Stretching zero-point energy of 1,3-disiletane

Consider the 8 bonds to hydrogen of 1,3-disiletane (SMILES C1[SiH2]C[SiH2]1), leaving out all other motion: 1 and 2 are Si–H (1.494 Å, a = 1.47 Å⁻¹); 3 and 4 are Si–H (1.495 Å, a = 1.49 Å⁻¹); 5 and 6 are C–H (1.100 Å, a = 1.93 Å⁻¹); 7 and 8 are C–H (1.103 Å, a = 1.94 Å⁻¹). With Δrᵢ a bond's extension and aᵢ its Morse parameter, let xᵢ = aᵢΔrᵢ ∈ ℝ, pᵢ = −i∂/∂xᵢ and yᵢ = 1 − exp(−xᵢ). Wilson's kinetic matrix and B3LYP/def2-SVP force constants, rounded and without couplings under 0.4%, give symmetric matrices g and f. In cm⁻¹, H = p·gp + y·fy, with

p·gp = 37.4(p₁² + p₂²) + 38.5(p₃² + p₄²) + 67.5(p₅² + p₆²) + 68.2(p₇² + p₈²) − 0.84(p₁p₃ + p₂p₄) − 3.3(p₅p₇ + p₆p₈),
y·fy = 32800(y₁² + y₂²) + 31600(y₃² + y₄²) + 36200(y₅² + y₆²) + 35100(y₇² + y₈²) + 530(y₁y₃ + y₂y₄).

Bound its lowest eigenvalue E. All claims are about this model, not about experiment.

Bounds, including any figure marked "at least", are rounded outwards (lower ones down, upper ones up); within lower bounds, ε and d·η/2 are rounded up, and the bonds' energies down. The percentages below come from the printed numbers.

Uncoupled, each bond would be a Morse oscillator with energy √(gᵢᵢfᵢᵢ) − gᵢᵢ/4, in all 2·1098.2239 + 2·1093.3709 + 2·1546.2949 + 2·1530.1475 = 10536.0744. Since |2gᵢⱼpᵢpⱼ| ≤ ε(gᵢᵢpᵢ² + gⱼⱼpⱼ²) for ε = |gᵢⱼ|/√(gᵢᵢgⱼⱼ), and likewise for f, paying for the cross terms leaves the shares (0.988, 0.988, 0.988, 0.988, 0.975, 0.975, 0.975, 0.975) of the gᵢᵢ and (0.991, 0.991, 0.991, 0.991, 1, 1, 1, 1) of the fᵢᵢ. So E ≥ 2·1086.7 + 2·1081.9 + 2·1527.05 + 2·1511.11 = 10413.52, and with one quantum in bond 3 the next level is at least 12520.27.

Completing a square with any vector field F(x) gives p·gp ≥ div F − F·g⁻¹F. Take F = N(y − η) for a matrix N with diagonal d, so that div F = Σdᵢ(1 − yᵢ), and put η = f⁻¹d/2. What remains is a quadratic form, and

E ≥ tr N − d·η/2 whenever f − Nᵀg⁻¹N ⪰ 0.

For N = diag(1105.9, 1105.9, 1101.4, 1101.4, 1544.1, 1544.1, 1528.2, 1528.2) that matrix has the pivots 95.1, 95.1, 1.69, 1.69, 857, 857, 0.687, 0.687, and E ≥ 10559.2 − 103.73. The choice N = √(gf) makes the matrix vanish. Its trace is half the sum of the harmonic frequencies 2204.9, 2204.9, 2216.0, 2216.0, 3069.1, 3069.1, 3151.2, 3151.2, which before their rounding is at least 10641.2085. It has d = (1107.52, 1107.52, 1102.94, 1102.94, 1563.06, 1563.06, 1547.08, 1547.08) and η = (0.0167, 0.0167, 0.0173, 0.0173, 0.0216, 0.0216, 0.0220, 0.0220), whose unrounded values give d·η/2 ≤ 105.4767.

From above, take the product of exp(−bᵢ(1 − mᵢ)xᵢ + bᵢyᵢ), with b = (29.61, 29.61, 28.65, 28.65, 23.16, 23.16, 22.69, 22.69) and means ⟨y⟩ = m = (0.0167, 0.0167, 0.0173, 0.0173, 0.0216, 0.0216, 0.022, 0.022). Its energy is 5215.809 (kinetic) + 5215.303 (variances) + 105.272 (m·fm). Ritz's method multiplies it by polynomials in y. Each distance below is to the best opposite bound, 10535.736407 or 10535.736408, relative to the anharmonic correction 105.4767.

method | bound | distance | time
N diagonal | ≥ 10455.47 | 76% | 30 ms
N on bonds that meet (16 entries) | ≥ 10535.7318 | 0.0044% | 30 ms
N full (64 entries) | ≥ 10535.7318 | 0.0044% | 10 ms
degree 0 (1 function) | ≤ 10536.39 | 0.62% | 40 ms
degree 2 (45 functions) | ≤ 10535.7454 | 0.0085% | 50 ms
degree 4 (495 functions) | ≤ 10535.736416 | 8.5×10⁻⁶% | 70 ms
degree 6 (3003 functions) | ≤ 10535.736408 | 9.5×10⁻⁷% | 100 ms

Temple's inequality, with the variance 0.0005291 at degree 6 and the next level's bound 12520.27, gives E ≥ 10535.736407. That beats the full N. So 10535.736407 ≤ E ≤ 10535.736408 for 1,3-disiletane, and the uncoupled value is too high by at least 0.33.

Forcing some entries of N to zero, and maximizing its trace again, shows what the 5 kinds of pair with the largest |NᵢⱼNⱼᵢ| are worth; the loss is the fall in the lower bound. Couplings are relative to the geometric mean of the diagonal, and the correlation of the y's is the Ritz state's.

pairs | bonds | in g | in f | correlation | loss
(5,7) (6,8) | C–H, C–H | −0.024 | 0 | −0.012 | 74
(1,3) (2,4) | Si–H, Si–H | −0.011 | 0.008 | −0.010 | 6.2
(1,2) | Si–H, Si–H | 0 | 0 | 0.000 | <0.3
(1,4) (2,3) | Si–H, Si–H | 0 | 0 | 0.000 | <0.3
(1,5) (1,6) (2,5) (2,6) | Si–H, C–H | 0 | 0 | 0.000 | <0.3

For other masses, recalculate the full N, and the Ritz value at degree 6 with b and m adapted to the new g. A deuteron on bond 1 makes g₁₁ = 19.34 and 10229.065 ≤ E ≤ 10229.071. A deuteron on bond 3 makes g₃₃ = 19.95 and 10231.294 ≤ E ≤ 10231.299. A deuteron on bond 5 makes g₅₅ = 36.37 and 10127.643 ≤ E ≤ 10127.649. A deuteron on bond 7 makes g₇₇ = 36.75 and 10132.016 ≤ E ≤ 10132.022. In this model deuterium therefore prefers bond 5 (C–H), by at least 4.3 cm⁻¹.

Gaps and ratios use the printed bounds unless stated. Intermediate decimals and uncertified values are each rounded from full precision. The final lower bound is from Temple's inequality.